The order of the low levels of Li₄¹⁰⁺ (line with spacings R, 3R/2 and R, R = 0.8 bohr)

Two electrons move in the continuum around fixed nuclei: Li(1), Li(2), Li(3) and Li(4) lie on a line in that order, with spacings R, 3R/2 and R, where R = 0.8. In atomic units Ĥ = h₁ + h₂ + 1/r₁₂, with h = −∇²/2 − 3/r_Li(1) − 3/r_Li(2) − 3/r_Li(3) − 3/r_Li(4). Energies omit the nuclear repulsion, 2·9/0.8 + 9/1.2 + 2·9/2 + 9/2.8 ≈ 42.214. The point group is D∞h, of whose rotations about the z axis only multiples of 45° are used to sort the states. Levels are numbered 1¹Σg⁺, 2¹Σg⁺, … in each sector. How much of their order can be proved?

Bounds are rounded outwards (lower ones down, upper ones up). Gaps come from the printed numbers.

The states of h below −3.72 are counted by the eigenvalues above 1 of its Birman–Schwinger kernel. Expanding that in 2024 Sturmians, with a bound on the rest, shows that eigenvalue number 24 is at most 0.984, so there are only 23: 5×σg + 4×σu + 3×πu + 2×πg + δg + δu. Gaussian orbitals |i⟩ approximate those, and πg + σg more allow for correlation. Bounds on their residuals prove h ≥ Σ eᵢ|i⟩⟨i| − 3.72(1 − P), where P projects on all 26. These are the main ones used below, with their radius about the centre of charge, their mean inverse distance from each kind of centre (which shows where they sit) and their e:

orbital | √⟨r²⟩ | ⟨1/r_Li(1)⟩ | ⟨1/r_Li(2)⟩ | e
1σg | 0.908 | 1.05 | 1.82 | −12.776
1σu | 1.05 | 1.24 | 1.70 | −12.252
2σg | 1.28 | 1.55 | 1.13 | −9.838
2σu | 1.31 | 1.51 | 1.39 | −8.956
1πu | 1.1 | 0.70 | 1.01 | −7.241
1πg | 1.4 | 0.79 | 0.89 | −6.308
3σg | 1.4 | 0.65 | 1.04 | −6.177

Without repulsion a configuration has its bare energy, the sum of its e. A state with an electron outside P is only known to lie above −12.776 − 3.72 = −16.496, a ceiling on every bound from these orbitals. Bazley's projection restores part of the repulsion: by Cauchy–Schwarz, 1/r₁₂ is at least the operator that is (Q r₁₂ Q)⁻¹ on a set Q of configurations and 0 elsewhere, so that replacement lowers every level. Here Q holds all 676 products, and the true Ĥ in the same space gives upper bounds (23 s). Each gap is relative to the level's distance below the one-electron ion at −12.773.

level | leading configuration (uncertified) | its bare energy | lower | upper | gap
1¹Σg⁺ | (1σg)² 82% | −12.776 − 12.776 = −25.552 | −24.595 | −24.552 | 0.37%
1³Σu⁺ | 1σg 1σu over 99% | −12.776 − 12.252 = −25.028 | −24.393 | −24.379 | 0.12%
1¹Σu⁺ | 1σg 1σu 97% | −12.776 − 12.252 = −25.028 | −23.506 | −23.311 | 1.9%
2¹Σg⁺ | (1σu)² 80% | −12.252 − 12.252 = −24.504 | −23.266 | −23.090 | 1.7%
1³Σg⁺ | 1σg 2σg 96% | −12.776 − 9.838 = −22.614 | −21.874 | −21.848 | 0.29%
3¹Σg⁺ | 1σg 2σg 87% | −12.776 − 9.838 = −22.614 | −21.637 | −21.545 | 1.0%
2³Σu⁺ | 1σu 2σg 83% | −12.252 − 9.838 = −22.090 | −21.384 | −21.357 | 0.31%
2¹Σu⁺ | 1σu 2σg 64% | −12.252 − 9.838 = −22.090 | −21.343 | −21.297 | 0.54%
3³Σu⁺ | 1σg 2σu 84% | −12.776 − 8.956 = −21.732 | −20.841 | −20.769 | 0.90%
2³Σg⁺ | 1σu 2σu 96% | −12.252 − 8.956 = −21.208 | −20.394 | −20.329 | 0.86%
3¹Σu⁺ | 1σg 2σu 63% | −12.776 − 8.956 = −21.732 | −20.342 | −20.009 | 4.6%
4¹Σg⁺ | 1σu 2σu 79% | −12.252 − 8.956 = −21.208 | −20.036 | −19.791 | 3.5%
1³Πu | 1σg 1πu 97% | −12.776 − 7.241 = −20.017 | −19.248 | −19.212 | 0.56%
1¹Πu | 1σg 1πu 94% | −12.776 − 7.241 = −20.017 | −19.164 | −19.100 | 1.0%
1¹Πg | 1σu 1πu 76% | −12.252 − 7.241 = −19.493 | −18.789 | −18.766 | 0.38%
5¹Σg⁺ | (2σg)² 84% | −9.838 − 9.838 = −19.676 | −18.789 | −18.663 | 2.1%
1³Πg | 1σu 1πu 85% | −12.252 − 7.241 = −19.493 | −18.779 | −18.756 | 0.38%
2³Πg | 1σg 1πg 84% | −12.776 − 6.308 = −19.084 | −18.291 | −18.237 | 0.99%
3³Σg⁺ | 1σg 3σg 98% | −12.776 − 6.177 = −18.953 | −18.258 | −18.209 | 0.90%
4³Σu⁺ | 2σg 2σu 99% | −9.838 − 8.956 = −18.794 | −18.254 | −18.224 | 0.55%

The same calculation puts every other level at −18.189 or above, so exactly 8·1 + 2·2 + 7·3 + 3·6 = 51 states lie lower, counting each level's spin and spatial degeneracy. The proved order is 1¹Σg⁺ < 1³Σu⁺ < 1¹Σu⁺ < 2¹Σg⁺ < 1³Σg⁺ < 3¹Σg⁺ < 2³Σu⁺ < 2¹Σu⁺ < 3³Σu⁺ < {2³Σg⁺, 3¹Σu⁺, 4¹Σg⁺} < 1³Πu < 1¹Πu < {1¹Πg, 5¹Σg⁺, 1³Πg} < {2³Πg, 3³Σg⁺, 4³Σu⁺}, with chains of overlapping enclosures in braces. Within braces, 2³Σg⁺ lies below 4¹Σg⁺.

Separate Temple–Lehmann bounds with correlated Gaussians narrow 1¹Σg⁺ to [−24.555821, −24.555585], 1³Σu⁺ to [−24.3805291, −24.3804790] and 1¹Σu⁺ to [−23.333631, −23.333450].

Where one configuration makes up at least half of both a triplet and a singlet of the same symmetry, the best of these enclosures test Hund's rule. The means are those of the pure configuration in each spin:

configuration | levels | ⟨r₁₂⟩ | ⟨1/r₁₂⟩ | singlet − triplet | lower level
1σg 1σu | 1³Σu⁺, 1¹Σu⁺ | 1.71, 0.738 | 0.656, 1.83 | [1.0468480, 1.0470791] | triplet
1σg 2σg | 1³Σg⁺, 3¹Σg⁺ | 1.47, 1.32 | 0.820, 1.26 | [0.211, 0.329] | triplet
1σu 2σg | 2³Σu⁺, 2¹Σu⁺ | 1.64, 1.26 | 0.828, 1.28 | [0.014, 0.087] | triplet
1σg 2σu | 3³Σu⁺, 3¹Σu⁺ | 1.45, 1.36 | 0.874, 1.28 | [0.427, 0.832] | triplet
1σu 2σu | 2³Σg⁺, 4¹Σg⁺ | 1.54, 1.38 | 0.831, 1.36 | [0.293, 0.603] | triplet
1σg 1πu | 1³Πu, 1¹Πu | 1.41, 1.29 | 0.845, 1.01 | [0.048, 0.148] | triplet
1σu 1πu | 1³Πg, 1¹Πg | 1.45, 1.42 | 0.826, 0.922 | [−0.033, 0.013] | undecided